Flux 0 or π in the t–J model on the diamond chain

Spin-½ electrons move on an infinite one-dimensional lattice with sites A, B and C in each cell, and the operators c are projected so that no site is doubly occupied. Each cell's bonds, with the far end's cell offset in brackets, are A–B, A–C, B–A(1), C–A(1). Coordination numbers are 4 for A, and 2 for B and C.

  H = Σ_bonds [−t T_ij + J(S_i·S_j − (1/4) n_i n_j)],

with T_ij = Σ_σ (c†_iσ c_jσ + h.c.), n_i = n_i↑ + n_i↓ and S_i the spin at i. Here t = 1 and J = 1. In a second model t has the opposite sign on A–B, in every cell. Which has the lower ground-state energy per site e, at n = 1/6, 1/3, 1/2, 2/3 and 5/6 electrons per site?

Bounds are rounded outwards (lower ones down, upper ones up). Gaps come from the printed numbers.

Only the product of signs around a ring matters. The mean diagonal element of the k-th power of the matrix −t_ij sums closed walks of k steps. For k = 2 to 6 it is 8/3, 0, 16, 0 and 320/3 in the first model, and 8/3, 0, 32/3, 0 and 128/3 in the second, so rings of four sites tell them apart.

Lower bounds come from Anderson's argument. In a symmetry-averaged state equivalent terms have equal means, so one cell of H − μ Σ n_i has the same mean as any cluster operator h with the same total coefficient for each type of term. That mean is at least the lowest level of h over all particle numbers. The equivalent sites are B ~ C. In the second model the symmetries may change signs of c, so within a type a hopping on a reversed bond counts with a minus sign. The coefficients are optimized on the sites A0 B0 C0 A1 B1, and then on A0 B0 C0 A1 B1 C1 A2 B2 C2, in 2 s a point. Sites are named by position, so B1 is site B of cell 1. Upper bounds are from matrix-product states of bond dimension up to 56. The gap between the two is given relative to the energy that the upper bound gains over uncorrelated sites, filled at random.

For the first model at n = 1/2, with sites numbered from 1 as listed, the coefficients on five sites, at μ = −0.36, round to
  h = −1.07(T_12 + T_13)/2 − 2.01(T_24 + T_34)/2 − 0.92 T_45 + 1.31(S_1·S_2 + S_1·S_3)/2 + 1.38(S_2·S_4 + S_3·S_4)/2 + 1.31 S_4·S_5 − 0.49(n_1 n_2 + n_1 n_3)/2 − 0.6(n_2 n_4 + n_3 n_4)/2 + 0.09 n_4 n_5 + 0.14 n_1 + 0.22 n_4 + 0.53(n_2 + n_3)/2 + 0.19 n_5.
With 0, 1, 2, … electrons the lowest levels are about 0.00, −1.59, −2.473, −2.471, −2.441, −1.74. The proved minimum gives e ≥ [−2.4733 − 0.36 × 1.5]/3 ≥ −1.0045. A separate certificate, not shown, has less rounded coefficients, and its own minimum over all particle numbers gives −1.0041.

For the second, the coefficients on five sites, at μ = −0.8, round to
  h = 0.69 T_12 − 0.69 T_13 − 1.09 T_24 − 1.09 T_34 + 0.44 T_45 + 1.19 S_1·S_2 + 1.19 S_1·S_3 + 0.92 S_2·S_4 + 0.92 S_3·S_4 − 0.22 S_4·S_5 − 0.57 n_1 n_2 − 0.56 n_1 n_3 − 0.11 n_2 n_4 − 0.11 n_3 n_4 + 0.35 n_4 n_5 + 1.05 n_1 − 0.25 n_4 + 0.94 n_2 + 0.93 n_3 − 0.27 n_5.
The levels are about 0.00, −1.425, −1.426, −1.422, −1.34, −0.72. The proved minimum gives e ≥ [−1.4260 − 0.8 × 1.5]/3 ≥ −0.8754. A separate certificate with less rounded coefficients gives −0.8738.

The table's other lower bounds, including all those on 9 sites, come from separate certificates that are not shown. Unless stated otherwise, what follows uses the better lower bound in each row.
n | model | lower bound, 5 sites | lower bound, 9 sites | upper bound | uncorrelated sites | gap
1/6 | first | −0.4715 | −0.4529 | −0.4397 | −0.0093 | 3.1%
1/6 | second | −0.3334 | −0.3334 | −0.3333 | −0.0093 | 0.031%
1/3 | first | −0.8371 | −0.7761 | −0.7507 | −0.0370 | 3.6%
1/3 | second | −0.6667 | −0.6668 | −0.6666 | −0.0370 | 0.016%
1/2 | first | −1.0041 | −0.9213 | −0.8906 | −0.0833 | 3.8%
1/2 | second | −0.8738 | −0.8339 | −0.8252 | −0.0833 | 1.2%
2/3 | first | −1.0014 | −0.9292 | −0.9060 | −0.1481 | 3.1%
2/3 | second | −0.9811 | −0.9564 | −0.9531 | −0.1481 | 0.41%
5/6 | first | −0.9500 | −0.8810 | −0.8586 | −0.2315 | 3.6%
5/6 | second | −0.9901 | −0.8994 | −0.8884 | −0.2315 | 1.7%

The second energy minus the first lies, at
  n = 1/6: between −0.3334 + 0.4397 = 0.1063 and −0.3333 + 0.4529 = 0.1196, so the first model is lower.
  n = 1/3: between −0.6667 + 0.7507 = 0.084 and −0.6666 + 0.7761 = 0.1095, so the first model is lower.
  n = 1/2: between −0.8339 + 0.8906 = 0.0567 and −0.8252 + 0.9213 = 0.0961, so the first model is lower.
  n = 2/3: between −0.9564 + 0.9060 = −0.0504 and −0.9531 + 0.9292 = −0.0239, so the second model is lower.
  n = 5/6: between −0.8994 + 0.8586 = −0.0408 and −0.8884 + 0.8810 = −0.0074, so the second model is lower.
The 5-site bounds already decide n = 1/6, 1/3 and 1/2. By continuity the two energies cross between n = 1/2 and 2/3.